Density-matrix conditions for a wheel with 6 spokes in the Hubbard model

The seven sites have one orbital each, and the 12 bonds are 1–2–…–7, 1–6, 1–7, 2–7, 3–7, 4–7 and 5–7. The Hamiltonian is H = −t Σ hᵢⱼ + U Σ nᵢ↑nᵢ↓, where hᵢⱼ = Σσ (c†ᵢσ cⱼσ + h.c.) hops along a bond. Here t = −1 and U = 8, so energies are in units of |t|.

We bound E₀, the lowest energy of this finite lattice model with seven electrons and any spin, by minimizing ⟨H⟩ under conditions that every two-electron density matrix obeys. The dual solutions are verified in interval arithmetic.

Bounds are rounded outwards (lower ones down, upper ones up). Gaps, gains and their percentages come from the printed numbers.

The one-electron levels are −2, −1.646, −1 (twice), 1 (twice) and 3.646, so seven free electrons leave an open shell, with three in the two orbitals at −1. The best determinant found gives E₀ ≤ −2.204 and a Lanczos vector of spin 1/2 over 1225 determinants gives E₀ ≤ −2.750, a correlation energy of 0.546.

Averaged over spin rotations and the 12 permutations of the sites that preserve H, the one- and two-electron density matrices have 86 distinct entries, which fix ⟨H⟩ and are tied by ⟨Σnᵢ⟩ = 7 and ⟨c†c(Σnᵢ − 7)⟩ = 0. Condition D asks for ⟨A†A⟩ ≥ 0 for every combination A of products cc, which gives blocks of 28 singlet and 21 triplet pairs. Alone, it lets all 21 electron pairs take the ground state of two electrons with the one-body terms divided by 6. That energy is at least −0.5838 for a singlet and −0.6077 for a triplet, so E₀ ≥ 21×(−0.6077) = −12.7617. This puts 3.50 electrons in one orbital.

Q does the same for c†c†, and G for c†c less a constant, with 49 charge and 49 spin operators. T1 and T2 ask for ⟨A†A + AA†⟩ ≥ 0 with A made of ccc or of c†cc, in which three-electron terms cancel; T2 has 343 spin-½ and 147 spin-3/2 operators. Symmetry splits the blocks further.

conditions | largest block | seconds | E₀ ≥ | gap/correlation energy
DQ | 11 | 0.04 | −5.315 | 470%
DG | 15 | 0.1 | −3.876 | 206%
DQG | 15 | 0.09 | −3.745 | 182%
DQG + T1 | 30 | 0.2 | −3.224 | 87%
DQG + T2 terms within a bond | 24 | 0.1 | −3.569 | 150%
DQG + T2 terms on any two sites | 39 | 0.2 | −3.258 | 93%
DQG + T1 + T2 | 93 | 1.2 | −3.036 | 52%
DQG at Sᶻ = ½, without the spin average | 29 | 0.3 | −3.549 | 146%

The optima found violate the missing conditions by these lowest eigenvalues, for A with a unit vector of coefficients over distinct products of spin orbitals.

optimum | Q (singlet, triplet) | G (charge, spin) | T1 (spin ½, 3/2) | T2 (spin ½, 3/2)
D | −2.5, −0.75 | −8.8, −1.8 | −2.5, −0.75 | −8.8, −1.8
DQ | imposed | −0.58, −0.68 | −0.21, −0.15 | −0.75, −0.76
DG | −0.10, ≥ 0 | imposed | −0.17, −0.085 | −0.23, −0.14
DQG | imposed | imposed | −0.13, −0.063 | −0.19, −0.12
DQG + T1 | imposed | imposed | imposed | −0.032, −0.052

A most violated T2 operator at the DQG optimum has 0%, 66% and 34% of its weight on one, two and three sites. Of the 0.709 that T1 and T2 gain together, T1 alone brings 73% and T2 within bonds 25%. Taking one block out of DQG lowers its unrounded bound by 0.249 for G's spin block, 0.131 for Q's singlets, 0.129 for D's singlets, 0.045 for G's charge block and 0.004 for D's triplets, and by under 0.001 for Q's triplets. Some of the uncertified optimal moments compare with the symmetry-averaged trial state's as follows.

moment | DQ | DQG | all five | trial state
⟨n₁⟩ | 0.997 | 0.995 | 1.002 | 1.008
⟨n₇⟩ | 1.015 | 1.028 | 0.987 | 0.950
⟨n₁↑n₁↓⟩ | 0.036 | 0.042 | 0.047 | 0.049
⟨n₇↑n₇↓⟩ | 0.055 | 0.075 | 0.049 | 0.013
⟨h₁₂⟩ | −0.743 | −0.587 | −0.597 | −0.642
⟨h₁₇⟩ | −0.503 | −0.473 | −0.353 | −0.227
⟨S₁·S₂⟩ | −0.535 | −0.232 | −0.328 | −0.405
⟨S₁·S₇⟩ | −0.245 | −0.104 | −0.091 | −0.001
natural occupation 3 | 1.507 | 1.339 | 1.372 | 1.395
natural occupation 4 | 1.480 | 1.339 | 1.261 | 1.074
natural occupation 5 | 0.306 | 0.467 | 0.565 | 0.607

As the electron number N varies, the first three rungs give these lower bounds. A dash marks a correlation energy that is too small to divide by.

N | best determinant | trial spin | E₀ ≤ | DQ | DG | DQG | last gap/correlation energy
3 | −4.645 | 1/2 | −5.107 | −5.289 | −5.138 | −5.135 | 6.1%
4 | −5.645 | 2 | −5.645 | −6.180 | −5.913 | −5.912 | –
5 | −4.901 | 3/2 | −5.705 | −6.799 | −6.376 | −6.319 | 76%
6 | −3.862 | 0 | −4.750 | −6.795 | −5.906 | −5.814 | 120%
7 | −2.204 | 1/2 | −2.750 | −5.315 | −3.876 | −3.745 | 182%
8 | 3.385 | 0 | 2.213 | −0.259 | 0.451 | 1.341 | 74%
9 | 10.610 | 1/2 | 9.152 | 7.254 | 6.179 | 8.316 | 57%